A Schur complement for the three-state quantum Potts model on a triangle with a tail

The bonds ⟨ij⟩ are 1–2, 1–3, 2–3, 3–4. Each site has one of three colours. A bond with equal colours has energy J, and each change of one site's colour has amplitude −h. Enclose the lowest eigenvalue E₀ for
  (a) J = 3; h = 1
  (b) J = 6 on 1–2 and −6 elsewhere; h = 3 on site 3 and 1 elsewhere

Bounds, including intermediate ones, are rounded outwards (lower ones down, upper ones up). Percentages come from the rounded numbers as printed.

(a) No off-diagonal element is positive, so by Perron–Frobenius some ground state is nonnegative and has every symmetry. Up to the site permutation (1 2), and renaming the colours, the amplitudes (with their weights) are ψ₁ on AAAA (3), ψ₂ on AAAB (6), ψ₃ on AABA (6), ψ₄ on AABB (6), ψ₅ on AABC (6), ψ₆ on ABAA (12), ψ₇ on ABAB (12), ψ₈ on ABAC (12), ψ₉ on ABCA (12), ψ₁₀ on ABCC (6). The weight w counts the configurations that share an amplitude. H is symmetric for the squared norm Σ wψ², and ⟨H⟩ = Σ wψ(Hψ)/Σ wψ². On the amplitudes, H acts as
  (Hψ)₁ = 12ψ₁ − 2ψ₂ − 2ψ₃ − 4ψ₆
  (Hψ)₂ = −ψ₁ + 8ψ₂ − ψ₄ − ψ₅ − 2ψ₇ − 2ψ₈
  (Hψ)₃ = −ψ₁ + 2ψ₃ − ψ₄ − ψ₅ − 2ψ₇ − 2ψ₉
  (Hψ)₄ = −ψ₂ − ψ₃ + 6ψ₄ − 2ψ₅ − 2ψ₆ − 2ψ₁₀
  (Hψ)₅ = −ψ₂ − ψ₃ − 2ψ₄ + 3ψ₅ − 2ψ₈ − 2ψ₉
  (Hψ)₆ = −ψ₁ − ψ₄ + 5ψ₆ − 2ψ₇ − ψ₈ − ψ₉ − ψ₁₀
  (Hψ)₇ = −ψ₂ − ψ₃ − 2ψ₆ + 3ψ₇ − 2ψ₈ − 2ψ₉
  (Hψ)₈ = −ψ₂ − ψ₅ − ψ₆ − 2ψ₇ + 2ψ₈ − ψ₉ − ψ₁₀
  (Hψ)₉ = −ψ₃ − ψ₅ − ψ₆ − 2ψ₇ − ψ₈ − ψ₉ − ψ₁₀
  (Hψ)₁₀ = −2ψ₄ − 2ψ₆ − 2ψ₈ − 2ψ₉ + 3ψ₁₀

Single out ψ₉, which has the lowest diagonal entry. Call its index a, and write Hₐₖ for the coefficient of ψₖ in (Hψ)ₐ. The block Q of the other amplitudes has no positive off-diagonal element. So for any positive vector u, it exceeds the diagonal matrix of the ratios dₖ = (Qu)ₖ/uₖ by a sum of squares. Eliminating those amplitudes then proves H ≥ E, if E is below every dₖ and Σₖ HₐₖHₖₐ/(dₖ − E) ≤ Hₐₐ − E. With u = (1, …, 1) the ratios are 4, 1, −3, −2, −3, −1, −3, −4, −3, and E = −5.7 passes:
  2/(−3 + 5.7) + 2/(−3 + 5.7) + 1/(−1 + 5.7) + 4/(−3 + 5.7) + 1/(−4 + 5.7) + 2/(−3 + 5.7) ≤ 4.5048 ≤ −1 + 5.7 = 4.7.

With u = (3, 4, 7, 5, 7, 5, 7, 7, 7) the ratios are −2, −11/4, −15/7, −19/5, −2, −11/5, −2, −23/7, −13/7, and E = −5.11 passes:
  2/(−15/7 + 5.11) + 2/(−2 + 5.11) + 1/(−11/5 + 5.11) + 4/(−2 + 5.11) + 1/(−23/7 + 5.11) + 2/(−13/7 + 5.11) ≤ 4.1100 ≤ −1 + 5.11 = 4.11.

For an upper bound, ψ = (2, 3, 6, 4, 6, 4, 6, 6, 10, 6) has Hψ = (−10, −12, −32, −17, −31, −20, −31, −29, −50, −30) and ⟨H⟩ = (−60 − 216 − 1152 − 408 − 1116 − 960 − 2232 − 2088 − 6000 − 1080)/(12 + 54 + 216 + 96 + 216 + 192 + 432 + 432 + 1200 + 216) = −2552/511 ≤ −4.9941. Second-order perturbation theory, Hₐₐ − Σₖ HₐₖHₖₐ/(Hₖₖ − Hₐₐ), gives −1 − 2/3 − 1/2 − 1/6 − 1 − 1/3 − 1/2 ≈ −4.167, provably too high.

Hence −5.11 ≤ E₀ ≤ −4.9941, a gap of 2.3% of the trial energy's depth below the best unsymmetrized configuration (at 0). Numerically (uncertified) E₀ ≈ −4.9996, so the lower bound has 95% of the slack.

(b) Now
  (Hψ)₁ = −12ψ₁ − 2ψ₂ − 6ψ₃ − 4ψ₆
  (Hψ)₂ = −ψ₁ − 7ψ₂ − 3ψ₄ − 3ψ₅ − 2ψ₇ − 2ψ₈
  (Hψ)₃ = −3ψ₁ + 3ψ₃ − ψ₄ − ψ₅ − 2ψ₇ − 2ψ₉
  (Hψ)₄ = −3ψ₂ − ψ₃ − 4ψ₅ − 2ψ₆ − 2ψ₁₀
  (Hψ)₅ = −3ψ₂ − ψ₃ − 4ψ₄ + 6ψ₅ − 2ψ₈ − 2ψ₉
  (Hψ)₆ = −ψ₁ − ψ₄ − 13ψ₆ − 4ψ₇ − ψ₈ − 3ψ₉ − ψ₁₀
  (Hψ)₇ = −ψ₂ − ψ₃ − 4ψ₆ − 6ψ₇ − 2ψ₈ − 4ψ₉
  (Hψ)₈ = −ψ₂ − ψ₅ − ψ₆ − 2ψ₇ − 9ψ₈ − ψ₉ − 3ψ₁₀
  (Hψ)₉ = −ψ₃ − ψ₅ − 3ψ₆ − 4ψ₇ − ψ₈ − ψ₉ − ψ₁₀
  (Hψ)₁₀ = −2ψ₄ − 2ψ₆ − 6ψ₈ − 2ψ₉ − 6ψ₁₀

Single out ψ₆. With u = (37, 15, 10, 11, 7, 22, 19, 15, 20) the ratios are −534/37, −278/15, −173/10, −123/11, −125/7, −255/22, −312/19, −53/5, −143/10, and E = −18.59 passes:
  4/(−534/37 + 18.59) + 2/(−123/11 + 18.59) + 16/(−255/22 + 18.59) + 1/(−312/19 + 18.59) + 9/(−53/5 + 18.59) + 2/(−143/10 + 18.59) ≤ 5.5718 ≤ −13 + 18.59 = 5.59.

For an upper bound, ψ = (15, 6, 4, 4, 3, 16, 9, 8, 6, 8) has Hψ = (−280, −112, −70, −82, −48, −297, −168, −145, −113, −148) and ⟨H⟩ = (−12600 − 4032 − 1680 − 1968 − 864 − 57024 − 18144 − 13920 − 8136 − 7104)/(675 + 216 + 96 + 96 + 54 + 3072 + 972 + 768 + 432 + 384) ≤ −18.5472. Second-order perturbation theory gives −13 − 4 − 2/13 − 16/7 − 1/4 − 3/4 − 2/7 ≈ −20.725, provably too low.

Hence −18.59 ≤ E₀ ≤ −18.5472, a gap of 0.65% of the trial energy's depth below the best unsymmetrized configuration (at −12). Numerically E₀ ≈ −18.5552, so the lower bound has 81% of the slack.